Is the CCSD density matrix that of any state? HSiNH⁻ with its H1–N–Si–H2 dihedral at 90°, (8e, 8o)

The model geometry is planar Cs, with these bond lengths in Å: Si–N 1.67; N–H1 1.03; Si–H2 1.63. Angles: H1–N–Si 113°, H2–Si–N 106°. Dihedral: H1–N–Si–H2 0°. From there the two halves turn rigidly about Si–N, until the dihedral H1–N–Si–H2 is 90°. H is the Coulomb Hamiltonian of 8 electrons in the 8 natural orbitals of a singlet CASSCF/cc-pVDZ solution, with 8 inner orbitals kept full. This finite model is defined by its integrals in double precision, and its lower bounds say nothing about the continuum.

Orbitals (main atomic weights; outer means beyond the valence shells):
1: σ(Si–H2); Si 3p 40%, H2 1s 37%
2: σ(N–H1); N 2p 55%, H1 1s 37%
3: nonbonding; N 2p 64%, H2 1s 26%
4: π(Si–N); N 2p 66%, Si 3p 20%
5: π*(Si–N); Si 3p 51%, N 2p 22%, non-valence 22%
6: σ*(Si–H2); Si 3p 37%, H2 1s 23%, non-valence 17%
7: σ*(N–H1); H1 1s 47%, N 2p 36%
8: outer

The determinant Φ with occupations |22220000⟩ lies at −344.4366 hartree. E is H's lowest singlet eigenvalue, in millihartree (mEh) from there, and −E will be called the correlation energy. Which positivity conditions do the CCSD moments break, and does that take the CCSD energy below E?

Energy bounds are rounded outwards (lower ones down, upper ones up), and the Hartree–Fock, MP2, CCSD and CCSD(T) energies towards E. The bounds' gaps, and the percentages that follow, come from the printed numbers.

⟨H⟩ is linear in the one- and two-electron density matrices (the moments), so its minimum under conditions that every state obeys is a lower bound, here certified in interval arithmetic. The minimizing moments are called the optimum. With annihilators a, occupations n = a†a and their total N, ⟨B†B⟩ ≥ 0 for any linear combination B of monomials aa (D), a†a† (Q) or a†a (G). For aaa (T1) or a†aa (T2), the three-electron terms cancel in ⟨B†B + BB†⟩ ≥ 0. The moments are spin-invariant, and obey the sum rules ⟨X(N − 8)⟩ = ⟨XS_z⟩ = 0 for X = 1 or a†a.

Full CI (1,764 singlet functions) gives a state Ψ with the leading weights |22220000⟩ 0.944, |22202000⟩ 0.013, |22111100⟩ 0.0060, |20220020⟩ 0.0054, |21211010⟩ 0.0054, |22020200⟩ 0.0051. Ψ proves E ≤ −100.309 and is numerically exact, so a lower bound's gap to that is its own slack. MP2, CCSD (iterated from the CISD amplitudes) and CCSD(T) are floating-point values for the same H, on the restricted Hartree–Fock solution that Φ relaxes to. Its HOMO–LUMO gap is 0.77 hartree. In mEh from Φ, it lies at −0.496, MP2 at −89.968, CCSD at −99.364 and CCSD(T) at −99.752.

The CCSD moments are symmetrized matrix elements between its left (Λ) and right states. They obey the sum rules and give its energy, but since the two states differ, squares need not be positive. Like the optima, they are uncertified. In this selection, n with no arrow counts both spins, and S is an orbital's spin.
rounded mean of | Ψ | CCSD | DQG+T1+T2 | DQG
n₁ | 1.983 | 1.983 | 1.983 | 1.981
n₂ | 1.977 | 1.977 | 1.976 | 1.974
n₃ | 1.969 | 1.970 | 1.969 | 1.967
n₄ | 1.955 | 1.957 | 1.955 | 1.951
n₅ | 0.044 | 0.043 | 0.045 | 0.050
n₆ | 0.035 | 0.033 | 0.035 | 0.037
n₇ | 0.024 | 0.023 | 0.024 | 0.027
n₈ | 0.013 | 0.013 | 0.013 | 0.014
a†₅↑a†₅↓a₄↓a₄↑ | −0.115 | −0.114 | −0.115 | −0.123
a†₇↑a†₇↓a₂↓a₂↑ | −0.076 | −0.075 | −0.076 | −0.084
a†₆↑a†₆↓a₃↓a₃↑ | −0.072 | −0.071 | −0.073 | −0.079
S₄·S₅ | −0.010 | −0.010 | −0.010 | −0.010
S₂·S₇ | −0.007 | −0.007 | −0.007 | −0.007

An eigenvalue is the least value of a condition's mean square over B with coefficients of norm 1. For the CCSD moments:
condition | eigenvalue | its operator B
D | −0.00011 | 0.90 a₅↓a₅↑ − 0.28 a₇↓a₇↑ − 0.17 a₆↓a₆↑ + 0.12 a₆↓a₅↑ − 0.12 a₆↑a₅↓ + …
Q | −0.00011 | 0.81 a†₄↑a†₄↓ − 0.32 a†₂↑a†₂↓ − 0.27 a†₃↑a†₃↓ + 0.21 a†₃↑a†₄↓ − 0.21 a†₃↓a†₄↑ + …
G | −0.00011 | 0.62 a†₄↑a₅↑ − 0.62 a†₄↓a₅↓ + 0.21 a†₂↑a₇↑ − 0.21 a†₂↓a₇↓ + 0.17 a†₃↑a₆↑ + …
T1 | above −10⁻⁵ | –
T2 | −0.00009 | 0.57 n₅↑a₄↑ + 0.29 n₅↓a₄↑ + 0.28 a†₅↓a₅↑a₄↓ − 0.19 a†₆↑a₅↑a₃↑ + 0.17 n₆↑a₄↑ + …

CCSD violates D, for example on orbitals 2 [σ(N–H1)], 4 [π(Si–N)], 5 [π*(Si–N)] and 7 [σ*(N–H1)]. Take B₁ = a₄↑a₂↑ and B₂ = a₇↑a₅↑.
rounded mean of | Ψ | CCSD
B₁†B₁ = n₂↑n₄↑ | 0.967493 | 0.968119
B₂†B₂ = n₅↑n₇↑ | 0.001503 | 0.001048
B₁†B₂ = a†₂↑a†₄↑a₇↑a₅↑ | −0.032890 | −0.032192
In the last column the cross term's size exceeds the Cauchy–Schwarz limit √(0.968119×0.001048) = 0.031853. For B = B₁ + 28B₂, ⟨B†B⟩ = 0.968119 + 784×0.001048 − 56×0.032192 = −0.013001, against 0.304005 in Ψ.

CCSD violates Q, for example on orbitals 2 [σ(N–H1)], 4 [π(Si–N)], 5 [π*(Si–N)] and 7 [σ*(N–H1)]. Take B₁ = a†₅↑a†₇↑ and B₂ = a†₂↑a†₄↑.
rounded mean of | Ψ | CCSD
B₁†B₁ = (1−n₅↑)(1−n₇↑) = 1 − n₅↑ − n₇↑ + n₅↑n₇↑ | 0.967433 | 0.968057
B₂†B₂ = (1−n₂↑)(1−n₄↑) = 1 − n₂↑ − n₄↑ + n₂↑n₄↑ | 0.001496 | 0.001043
B₁†B₂ = a₇↑a₅↑a†₂↑a†₄↑ = a†₂↑a†₄↑a₇↑a₅↑ | −0.032890 | −0.032192
In the last column the cross term's size exceeds the Cauchy–Schwarz limit √(0.968057×0.001043) = 0.031776. For B = B₁ + 28B₂, ⟨B†B⟩ = 0.968057 + 784×0.001043 − 56×0.032192 = −0.016983, against 0.298457 in Ψ.

The lower bounds L are:
conditions | L | gap over −E | seconds
DQ | −547.893 | 446% | 0.5
DQG | −106.070 | 5.7% | 0.9
DQG+T1 | −102.654 | 2.3% | 1.7
DQG+T1+T2 | −100.629 | 0.32% | 19
Each comes with an identity ⟨H⟩ − L = a sum of squares, which holds for any moments that obey the sum rules. Split by condition, the certificates found give, in mEh:
certificate | moments | D | Q | G | T1 | T2 | rounding | ⟨H⟩ − L
DQ | Ψ | 213.224 | 234.359 | – | – | – | 0.001 | 447.584
DQ | CCSD | 213.828 | 234.701 | – | – | – | 0.000 | 448.529
DQG | Ψ | 0.606 | 0.717 | 4.438 | – | – | 0.000 | 5.761
DQG | CCSD | 0.598 | 0.689 | 5.419 | – | – | 0.000 | 6.706
DQG+T1 | Ψ | 0.130 | 0.055 | 1.401 | 0.759 | – | 0.000 | 2.345
DQG+T1 | CCSD | 0.029 | 0.011 | 2.489 | 0.761 | – | 0.000 | 3.290
DQG+T1+T2 | Ψ | 0.000 | 0.000 | 0.156 | 0.000 | 0.163 | 0.001 | 0.320
DQG+T1+T2 | CCSD | 0.003 | 0.003 | 0.694 | 0.000 | 0.565 | 0.000 | 1.265

CCSD is at least 0.945 mEh above E (about 0.94% of −E), although no state has its moments. CCSD(T) is at least 0.557 mEh above E (about 0.56% of −E). MP2 is at least 10.341 mEh above E (about 10% of −E).